Replacing the long-range repulsion in an acyclic C₁₁H₁₃ radical by a short-range lower bound

The molecule is C₁₁H₁₃, with the SMILES [CH2]C(=C)C(=C)C=C(C=C)C=C. Its 11 carbons, numbered in that order, have one π orbital each, and the 10 bonds are 1–2–3, 4–5, 6–7–8–9, 10–11, 2–4, 4–6 and 7–10. The Hamiltonian is H = −t Σ hᵢⱼ + U Σ nᵢ↑nᵢ↓ + Σ Vᵢⱼ(nᵢ − 1)(nⱼ − 1), where hᵢⱼ = Σσ (c†ᵢσ cⱼσ + h.c.) hops along a bond. Here t = 2.4 eV and U = 11.26 eV. The geometry is idealized as flat, with bonds of 1.4 Å and 120° angles; 1–2–4–5, 2–4–6–7, 4–6–7–8, 10–7–8–9 and 6–7–10–11 are trans. The last sum has each pair of atoms once. At r Å apart, Vᵢⱼ is Ohno's form U/√(1 + (Ur/14.4)²) rounded to 0.01 eV, which at the shortest distances gives 7.59 eV at 1.40 Å, 5.25 eV at 2.425 Å and 4.68 eV at 2.80 Å.

E₀ is the lowest energy of this finite Pariser–Parr–Pople model with 11 π electrons. How much of the repulsion can a short-range model keep, while staying below it as an operator?

Bounds are rounded outwards (lower ones down, upper ones up), and the uniform repulsion W is rounded down. Errors come from the printed numbers.

Up to one-body terms the repulsion is ½Σᵢⱼ Vᵢⱼnᵢnⱼ, with Vᵢᵢ = U. Some of its rows are:
atom 1: 11.26, 7.59, 5.25, 5.25, 3.67, 4.68, 3.28, 2.77, 2.87, 2.77, 2.20
atom 2: 7.59, 11.26, 7.59, 7.59, 5.25, 5.25, 3.67, 2.87, 2.77, 3.28, 2.51
atom 3: 5.25, 7.59, 11.26, 5.25, 4.68, 3.67, 2.87, 2.31, 2.20, 2.77, 2.20
atom 4: 5.25, 7.59, 5.25, 11.26, 7.59, 7.59, 5.25, 3.67, 3.28, 4.68, 3.28
atom 5: 3.67, 5.25, 4.68, 7.59, 11.26, 5.25, 4.68, 3.28, 2.77, 5.25, 3.67
atom 6: 4.68, 5.25, 3.67, 7.59, 5.25, 11.26, 7.59, 5.25, 4.68, 5.25, 3.67

Put xᵢ = nᵢ − 1, so that Σxᵢ = 0; all eigenvalues below are on such neutral vectors. If V − W is positive semidefinite on them, dropping ½x·(V − W)x can only lower the energy. This is Onsager's argument, and it leaves the repulsion W and a one-body potential. The simpler model's ground state, tried in the full H, also gives an upper bound. A uniform on-site W can be as large as V's least eigenvalue, 1.774 eV, whose charge pattern is (0.16, −0.40, 0.13, 0.51, −0.17, −0.42, 0.45, −0.24, 0.11, −0.22, 0.09). With W = 1.77 eV, the dropped term's mean in H's numerical ground state is spread over V's eigenvectors as follows.

eigenvalue v | ⟨x²⟩ along it | ½(v − 1.77)⟨x²⟩
1.774 | 0.6888 | 0.001
2.048 | 0.6208 | 0.086
3.120 | 0.5615 | 0.379
3.442 | 0.5532 | 0.462
4.310 | 0.4585 | 0.582
5.540 | 0.2720 | 0.513
6.866 | 0.2227 | 0.567
9.213 | 0.1303 | 0.485
11.281 | 0.0839 | 0.399
19.282 | 0.0422 | 0.370

A small semidefinite program then chooses, for each of three ranges, a W that is positive semidefinite on neutral vectors and makes that mean nearly least, and V − W ⪰ 0 is checked exactly after rounding. The table has each entry where some W isn't 0.

atom or pair | V | W on-site | W up to one bond | W up to two bonds
1 | 11.26 | 5.67 | 4.22 | 6.66
2 | 11.26 | 0 | 3.21 | 6.57
3 | 11.26 | 5.22 | 5.81 | 6.89
4 | 11.26 | 1.02 | 4.32 | 5.47
5 | 11.26 | 3.92 | 4.61 | 3.92
6 | 11.26 | 2.22 | 3.57 | 4.83
7 | 11.26 | 1.63 | 3.99 | 6.47
8 | 11.26 | 0.56 | 4.78 | 4.82
9 | 11.26 | 5.11 | 5.81 | 6.93
10 | 11.26 | 1.16 | 2.89 | 5.22
11 | 11.26 | 4.95 | 5.52 | 6.73
1–2 | 7.59 | 0 | 0.50 | 3.31
2–3 | 7.59 | 0 | 1.21 | 3.33
2–4 | 7.59 | 0 | 1.11 | 2.93
4–5 | 7.59 | 0 | 1.40 | 1.33
4–6 | 7.59 | 0 | 1.19 | 2.21
6–7 | 7.59 | 0 | 0.92 | 2.26
7–8 | 7.59 | 0 | 1.31 | 2.80
7–10 | 7.59 | 0 | 1.14 | 2.83
8–9 | 7.59 | 0 | 1.95 | 2.48
10–11 | 7.59 | 0 | 0.85 | 2.61
1–3 | 5.25 | 0 | 0 | 1.60
1–4 | 5.25 | 0 | 0 | 1.38
2–5 | 5.25 | 0 | 0 | 0.38
2–6 | 5.25 | 0 | 0 | 0.57
3–4 | 5.25 | 0 | 0 | 1.09
4–7 | 5.25 | 0 | 0 | 0.54
5–6 | 5.25 | 0 | 0 | 0.25
6–8 | 5.25 | 0 | 0 | 0.20
6–10 | 5.25 | 0 | 0 | 0.53
7–9 | 5.25 | 0 | 0 | 1.29
7–11 | 5.25 | 0 | 0 | 1.52
8–10 | 5.25 | 0 | 0 | 0.26

Each interacting model's energy is certified by Barta's inequality in Lieb's cone of spin-reflection-positive states, in about 2.4 s. The best determinant found gives −19.878 eV, which is 1.522 eV above the last row's upper bound. Errors are measured from that bound, as shares of this correlation energy.

W | largest eigenvalue of V − W | dropped term's mean in H's state | Σ⟨nᵢ↑nᵢ↓⟩ in the simpler model | E₀ ≥ | E₀ ≤ | lower bound's error
none (Hartree) | 19.28 | 7.061 | 2.62 | −30.314 | −19.233 | 586%
uniform on-site | 17.51 | 3.844 | 2.27 | −25.986 | −20.453 | 301%
on-site | 16.86 | 2.465 | 2.02 | −24.267 | −20.890 | 188%
up to one bond | 13.04 | 1.215 | 1.94 | −22.741 | −21.250 | 88%
up to two bonds | 7.49 | 0.800 | 1.90 | −22.264 | −21.325 | 57%
all of V | 0.00 | 0.000 | 1.82 | −21.401 | −21.400 | –

Cutting V off in the fluctuations x, while keeping the one-body potential, isn't safe. Taking U alone or U and the bonds' Vᵢⱼ as W leaves least eigenvalues of −9.49 and −11.03 eV in V − W, and gives energies of about −12.269 and −24.414 eV, the first of which is above E₀.